When does the tail ln(r)/r⁸ outside a hard core first bind in the s wave? Pointwise and averaged bounds

Take H = −∇² − g v(r) (ħ = 1, mass ½) in the continuum in three dimensions, with v(r) = ln(r)/r⁸ outside a hard core at r = 1, where the wavefunction vanishes. Bound states with ℓ = 0 appear at g = g₁, g₂, …. Write the radial function at zero energy as f/r, and bound g₁ by iterating from f₀ = 1. Compare the start 1 − 1/r⁴, and the case of ℓ = 1.

Bounds are rounded outwards (lower ones down, upper ones up), and Temple's parameter ρ is rounded down. Errors and gaps come from the printed numbers.

Let h = Gf be the bounded solution of −h″ = v f with h(1) = 0. G has a positive kernel and eigenvalues 1/gⱼ, so g₁ lies between the extremes of f/Gf for any positive f (Collatz–Wielandt). Put fₙ₊₁ = Gfₙ.

v f₀ = ln(r)/r⁸
f₁ = 13/1764 − 13/(1764r⁶) − ln(r)/(42r⁶)
f₀/f₁ has its minimum 1/(13/1764) = 1764/13 ≈ 135.69 at r = ∞, and diverges at r = 1.
v f₁ = 13 ln(r)/(1764r⁸) − 13 ln(r)/(1764r¹⁴) − ln²(r)/(42r¹⁴)
f₂ = 34915/854549514 − 169/(3111696r⁶) − 13 ln(r)/(74088r⁶) + 1877/(139518288r¹²) + 43 ln(r)/(447174r¹²) + ln²(r)/(6552r¹²)
f₁/f₂ has its minimum (13/1764)/(34915/854549514) = 12595401/69830 ≈ 180.37 at r = ∞, and has its maximum, from the slopes, (1/49)/(449/5274997) = 107653/449 ≈ 239.76 at r = 1. Then f₃ and f₄ are found in the same way, but not written out.

G is symmetric, so aᵢ₊ⱼ = ∫₁^∞ v fᵢ fⱼ dr depends only on i + j, and each aₖ/aₖ₊₁ is a Rayleigh quotient above g₁.
a₀ = 1/49 ≈ 0.02040816
a₁ = 13/86436 − 1/22932 − 1/46137 = 449/5274997 ≈ 0.00008511853, a₀/a₁ = 107653/449 ≈ 239.7617
a₂ ≈ 4.25063825×10⁻⁷, a₁/a₂ ≈ 200.2488
a₃ ≈ 2.16876767×10⁻⁹, a₂/a₃ ≈ 195.9933
a₄ ≈ 1.11043009×10⁻¹¹, a₃/a₄ ≈ 195.3088

Temple's inequality needs a number ρ ≤ g₂. Here Tr G = ∫₁^∞ r v (1 − 1/r) dr = 13/1764 ≈ 0.0073696, so g₁ ≤ a₁/a₂ ≤ 200.3 gives g₂ ≥ 1/(13/1764 − 1/200.3) ≥ 420. With ρ = 420, g₁ ≥ (ρaₖ₊₁ − aₖ)/(ρaₖ₊₂ − aₖ₊₁) if the numerator is positive, and k = 0 gives about 0.0153416/0.0000934083. The row for fₙ gives the extremes of fₙ₋₁/fₙ, and then Temple's lower and Rayleigh's upper bound from the unrounded moments up to a₂ₙ, each pair with its relative gap.

iterate | least ratio | greatest | gap/g₁ | Temple | Rayleigh | gap/g₁
f₁ | 135 | none | open | 164 | 200.3 | 19%
f₂ | 180 | 240 | 31% | 194.71 | 195.31 | 0.31%
f₃ | 191.9 | 200.3 | 4.3% | 195.145 | 195.1651 | 0.010%
f₄ | 194.51 | 196.00 | 0.76% | 195.15951 | 195.16018 | 0.00034%

A validated node count gives 195.160002 < g₁ < 195.160003, and g₂ ≈ 1044. Measured from the middle of that interval, the last step divided the least ratio's error by 5.0 and Rayleigh's by 29. Knowing g₂ ≥ 1044 would raise Temple's bound at f₂ to 195.1512, and cut its error from 0.23% to 0.0045%.

Starting instead from f₀ = 1 − 1/r⁴:
v f₀ = ln(r)/r⁸ − ln(r)/r¹²
f₁ = 7516/1334025 − 13/(1764r⁶) − ln(r)/(42r⁶) + 21/(12100r¹⁰) + ln(r)/(110r¹⁰)
f₀/f₁ has an interior minimum just above 176 at r ≈ 2.6, and has its maximum, from the slopes, 4/(72/5929) = 5929/18 ≈ 329.39 at r = 1. Then f₂ is found in the same way, but not written out.
a₀ = 1/49 − 2/121 + 1/225 = 11104/1334025 ≈ 0.008323682
a₁ ≈ 0.00004213699, a₀/a₁ ≈ 197.5386
a₂ ≈ 2.154744×10⁻⁷, a₁/a₂ ≈ 195.5545
So a₁/a₂ gives g₁ ≤ 195.56, an error of 0.20% instead of 2.6%, and f₁/f₂ lies between 190.4 and 204.5, a gap of 7.2% instead of 31%.

For ℓ = 1, the radial function is f/r², −h″ + 2h′/r = v f with h(1) = 0, and aᵢ₊ⱼ = ∫₁^∞ v fᵢ fⱼ dr/r². From f₀ = 1:
v f₀ = ln(r)/r⁸
f₁ = 5/972 − 5/(972r⁶) − ln(r)/(54r⁶)
f₀/f₁ has its minimum 1/(5/972) = 972/5 = 194.4 at r = ∞, and diverges at r = 1.
v f₁ = 5 ln(r)/(972r⁸) − 5 ln(r)/(972r¹⁴) − ln²(r)/(54r¹⁴)
f₂ = 2207/118098000 − 25/(944784r⁶) − 5 ln(r)/(52488r⁶) + 17/(2187000r¹²) + 13 ln(r)/(218700r¹²) + ln²(r)/(9720r¹²)
f₁/f₂ has its minimum (5/972)/(2207/118098000) = 607500/2207 ≈ 275.26 at r = ∞, and has its maximum, from the slopes, (1/81)/(73/2460375) = 30375/73 ≈ 416.10 at r = 1.
a₀ = 1/81 ≈ 0.01234568
a₁ = 5/78732 − 1/43740 − 1/91125 = 73/2460375 ≈ 0.00002967027, a₀/a₁ = 30375/73 ≈ 416.0959
a₂ ≈ 9.029678×10⁻⁸, a₁/a₂ = 42591339/129620 ≈ 328.5862
a₃ ≈ 2.847527×10⁻¹⁰, a₂/a₃ ≈ 317.1060
a₄ ≈ 9.045899×10⁻¹³, a₃/a₄ ≈ 314.7865
Tr G = 5/972 ≈ 0.0051440 and g₁ ≤ a₁/a₂ ≤ 328.6 allow ρ = 476. Temple's quotient at f₂ is about (4.52455×10⁻⁸)/(1.45832×10⁻¹⁰), so the moments give 310.2 ≤ g₁ ≤ 314.79, while f₁/f₂ lies between 275 and 417. These gaps are 1.5% and 45% of the node count's g₁ ≈ 314.1.